The lowest band of a two-dimensional electron in a reversing magnetic field

H = −∂²/∂x² + (−i∂/∂y − A(x))² + V(x) acts in the continuum plane. The field B = A′ is −2 for x < 0, 0 for 0 < x < 0.5, 0 for 0.5 < x < 2.5 and 1 for x > 2.5, and A(0) = 0. V is −0.5 for 0 < x < 0.5, and otherwise 0. Enclose E, the bottom of the spectrum.

Bounds are rounded outwards (lower ones down, upper ones up), and the least values of G and the parabolas' minima are rounded down. Gaps come from the printed numbers.

Here A = −2x, 0, 0 and x − 2.5 in turn. For ψ = e^(iky)f(x), the potential for f is (A − k)² + V, with lowest level E(k). The commutator of the two velocities gives H ≥ −B + V ≥ −1. Dropping the field altogether gives −0.016.

From above, take f = 27 + 12x − 4x² on −1.5 < x < 4.5, and 0 elsewhere.
x | ∫f² | ∫f′² | ∫Af² | ∫A²f²
−1.5 to 0 | 4293/10 | 504 | 7047/20 | 31347/70
0 to 0.5 | 4411/10 | 152/3 | 0 | 0
0.5 to 2.5 | 12032/5 | 128/3 | 0 | 0
2.5 to 4.5 | 4352/5 | 1664/3 | 7424/15 | 45056/105
The best k is ⟨A⟩ ≈ 0.2043, with energy 0.2778 + 0.2114 − 0.0417 − 0.0532 (the last from V), so E ≤ 0.395.

At k = 0.1, for any continuous F, expanding ∫(f′ + Ff)² ≥ 0 bounds E(k) by the least of G = F′ − F² + (A − 0.1)² + V.
x | F | G | least
below −0.5 | −0.6 + 1.6x | 1.25 + 2.32x + 1.44x² | 0.315
−0.5 to −0.25 | −0.7 + 1.4x | 0.92 + 2.36x + 2.04x² | 0.250
−0.25 to 0 | −0.75 + 1.2x | 0.6475 + 2.2x + 2.56x² | 0.257
0 to 0.25 | −0.75 + 1.32x | 0.2675 + 1.98x − 1.7424x² | 0.267
0.25 to 0.5 | −0.65 + 0.92x | 0.0075 + 1.196x − 0.8464x² | 0.253
0.5 to 0.75 | −0.33 + 0.28x | 0.1811 + 0.1848x − 0.0784x² | 0.253
0.75 to 1 | −0.33 + 0.28x | 0.1811 + 0.1848x − 0.0784x² | 0.275
1 to 1.25 | −0.33 + 0.28x | 0.1811 + 0.1848x − 0.0784x² | 0.287
1.25 to 1.5 | −0.33 + 0.28x | 0.1811 + 0.1848x − 0.0784x² | 0.281
1.5 to 1.75 | −0.33 + 0.28x | 0.1811 + 0.1848x − 0.0784x² | 0.264
1.75 to 2 | −0.4 + 0.32x | 0.17 + 0.256x − 0.1024x² | 0.272
2 to 2.25 | −0.48 + 0.36x | 0.1396 + 0.3456x − 0.1296x² | 0.261
2.25 to 2.5 | −0.66 + 0.44x | 0.0144 + 0.5808x − 0.1936x² | 0.256
2.5 to 2.75 | −1.06 + 0.6x | 6.2364 − 3.928x + 0.64x² | 0.274
2.75 to 3 | −1.28 + 0.68x | 5.8016 − 3.4592x + 0.5376x² | 0.262
above 3 | −1.64 + 0.8x | 4.8704 − 2.576x + 0.36x² | 0.262
So E(0.1) ≥ 0.250, against an uncertified estimate of 0.314.

Outside −4 ≤ k ≤ 4, |A − k| ≥ 4 for 0 ≤ x ≤ 2.5. Any zero of A − k then has 2.5 magnetic lengths of uniform field on each side. Cut out with Neumann ends, that oscillator starts above 0.98|B|, and the potential is higher everywhere else, so E(k) ≥ 0.98. In between, E(k) − k² is a minimum of functions linear in k, so it's concave and lies above its chords. Fine step potentials bound E(k) at each node:
k | E(k) ≥ | parabola below E back to the last node (rounded) | its minimum
−4 | 16.656 | – | –
0 | 0.327 | k² − 0.0823k + 0.3270 | 0.327 at 0
0.3 | 0.339 | k² − 0.2600k + 0.3270 | 0.310 at 0.13
1 | 0.804 | k² − 0.6357k + 0.4397 | 0.338 at 0.32
2.5 | 0.999 | k² − 3.3700k + 3.1740 | 0.334 at 1.69
4 | 0.999 | k² − 6.5000k + 10.9990 | 0.436 at 3.25
The weakest stretch, 0 to 0.3, gives E ≥ 0.310.

Finite elements at k = 0.124 give E ≤ 0.313788. Adding nodes where the bound is weakest, with each E(k) bounded to five places:
nodes | weakest k | lower | gap/max abs(B) | seconds
2 | 0.98 | −8.2 | 4.3 | 0.8
4 | 0.09 | −0.04 | 0.18 | 1
7 | 0.12 | 0.31361 | 8.9e-5 | 2
8 | 0.14 | 0.313729 | 3.0e-5 | 3
With 8 nodes, the parabolas stay above the unrounded upper bound outside [0.1, 0.3], so any minimizing k lies there.

At k = 0.124, ⟨x⟩ ≈ 1.39, ⟨(A − k)²⟩ ≈ 0.101 and E″ ≈ 1.7, and the regions hold 0.07813, 0.12510, 0.65032 and 0.14645 of the state (uncertified). The band dips at least 0.686 below the bulk Landau level 1.